Cutting a 10-site piece of the triangular lattice into fragments: lower bounds in the Hubbard model

The sites, with one orbital each, lie on a triangular grid:

 1   2       3
       4   5   6   7
     8   9      10

The 13 nearest-neighbour bonds are 1–2, 4–5–6–7, 8–9, 2–4, 3–5, 3–6, 4–8, 4–9, 5–9, 6–10 and 7–10. The Hamiltonian is H = −t Σ hᵢⱼ + U Σ nᵢ↑nᵢ↓, where hᵢⱼ = Σσ (c†ᵢσ cⱼσ + h.c.) hops along a bond. Here t = −1 and U = 4, so energies are in units of |t|.

We bound E₀, the lowest energy of this finite lattice model with 12 electrons, using interacting pieces of at most five sites.

Bounds are rounded outwards (lower ones down, upper ones up). Gaps and percentages come from the printed numbers.

From above, the best determinant found, which breaks spin symmetry with |n↑ − n↓| up to 0.85, gives −0.330 and a Lanczos vector of spin 0 over 44,100 determinants gives E₀ ≤ −1.887, with a hopping energy of −12.5. For a lower bound, put xᵢ = nᵢ − 1 and qᵢ = xᵢ²/2. Since Σxᵢ = 2, the on-site terms equal 4Σqᵢ + 4, and any multiple μ(Σxᵢ − 2) can be subtracted. If H is cut into pieces, E₀ is at least the sum of their lowest eigenvalues, each taken over all electron numbers N and spins S (Anderson's bound).

Start with the stars (a site and its neighbours). A piece that lies inside a larger one is dropped. Each term is shared equally among those of the four pieces that contain it. Here μ = 1.2, which leaves a constant of 6.4.

piece | how many | N, S | energy ≥
h₁₂ + 0.5h₂₄ + 4q₁ + 2q₂ + (4/3)q₄ − 1.2x₁ − 0.6x₂ − 0.4x₄ | 1 | 3, 1/2 | −1.171
0.5(h₂₄ + h₄₅ + h₄₉ + h₅₉) + h₄₈ + h₈₉ + 2(q₂ + q₉) + (4/3)(q₄ + q₅) + 4q₈ − 0.6(x₂ + x₉) − 0.4(x₄ + x₅) − 1.2x₈ | 1 | 6, 1 | −2.689
0.5(h₃₅ + h₃₆ + h₄₅ + h₄₉ + h₅₆ + h₅₉) + 2(q₃ + q₆ + q₉) + (4/3)(q₄ + q₅) − 0.6(x₃ + x₆ + x₉) − 0.4(x₄ + x₅) | 1 | 6, 0 | −2.256
0.5(h₃₅ + h₃₆ + h₅₆) + h₆₇ + h₆,₁₀ + h₇,₁₀ + 2(q₃ + q₆) + (4/3)q₅ + 4(q₇ + q₁₀) − 0.6(x₃ + x₆) − 0.4x₅ − 1.2(x₇ + x₁₀) | 1 | 6, 0 | −3.414

So E₀ ≥ 6.4 − 1.171 − 2.689 − 2.256 − 3.414 = −3.130. The pieces' ground states disagree: ⟨h₃₆⟩ is −1.35 in {3, 4, 5, 6, 9} but −0.68 in {3, 5, 6, 7, 10} (the symmetry-averaged trial state has −0.92), and ⟨q₄⟩ is 0.042 in {1, 2, 4} but 0.242 in {2, 4, 5, 8, 9} (the trial state has 0.220). Moving a little of a term to the piece where it contributes the higher energy raises the sum.

The next table tunes the shares, then adds a free-electron piece that spans the whole graph (its minimum is −Σ|one-electron levels|), and then lets overlapping pieces trade terms Sᵢ·Sⱼ, xᵢxⱼ and longer hops that cancel in the sum. Each entry has its own tuned μ.

pieces | how many | sites in each | equal | tuned | free piece | trades | gap/hopping energy | seconds
bonds | 13 | 2 | −9.540 | −9.170 | −4.079 | −4.079 | 18% | 1.3
stars | 4 | 3–5 | −3.117 | −2.151 | −2.151 | −2.092 | 1.6% | 3.0
connected triples | 18 | 3 | −6.142 | −4.406 | −3.264 | −2.966 | 8.6% | 3.9
connected sets of four | 25 | 4 | −5.098 | −2.617 | −2.593 | −2.454 | 4.5% | 15

For the stars, the three steps remove 79%, 0% and 5% of the equal shares' gap.

Here is a whole certificate on the stars, with the shares from the column “tuned” rounded. Here μ = 1.17, which leaves a constant of 6.34. A piece's slack is its mean in the trial state less its bound.

piece | copies | N, S | energy ≥ | slack
h₁₂ + 0.41h₂₄ + 4q₁ + 3.92q₂ + 0.16q₄ − 1.17x₁ − 1.03x₂ − 0.03x₄ | 1 | 4, 0 | −0.977 | 0.027
0.59h₂₄ + 0.53(h₄₅ + h₅₉) + h₄₈ + h₈₉ + 1.02h₄₉ + 0.08q₂ + 3.84q₄ + 0.09q₅ + 4(q₈ + q₉) − 0.14x₂ − 1.11x₄ − 0.05x₅ − 1.17x₈ − 1.14x₉ | 1 | 6, 1 | −2.912 | 0.059
1.02h₃₅ + 0.09h₃₆ + 0.47(h₄₅ + h₅₉) − 0.02h₄₉ + 0.61h₅₆ + 2.73q₃ + 4.09q₅ − 0.62x₃ − 0.03(x₄ + x₉) − 1.08x₅ + 0.04x₆ | 1 | 8, 0 | −1.675 | 0.129
−0.02h₃₅ + 0.91h₃₆ + 0.39h₅₆ + h₆₇ + h₆,₁₀ + h₇,₁₀ + 1.27q₃ − 0.18q₅ + 4(q₆ + q₇ + q₁₀) − 0.55x₃ − 0.04x₅ − 1.21x₆ − 1.17(x₇ + x₁₀) | 1 | 7, 1/2 | −2.939 | 0.060

So E₀ ≥ 6.34 − 0.977 − 2.912 − 1.675 − 2.939 = −2.163. The slacks add up to 0.275, which is this certificate's gap up to rounding, and 47% of that lies in the piece on {3, 4, 5, 6, 9}. The best entry in the table of all the cuts gives −2.092 ≤ E₀ ≤ −1.887.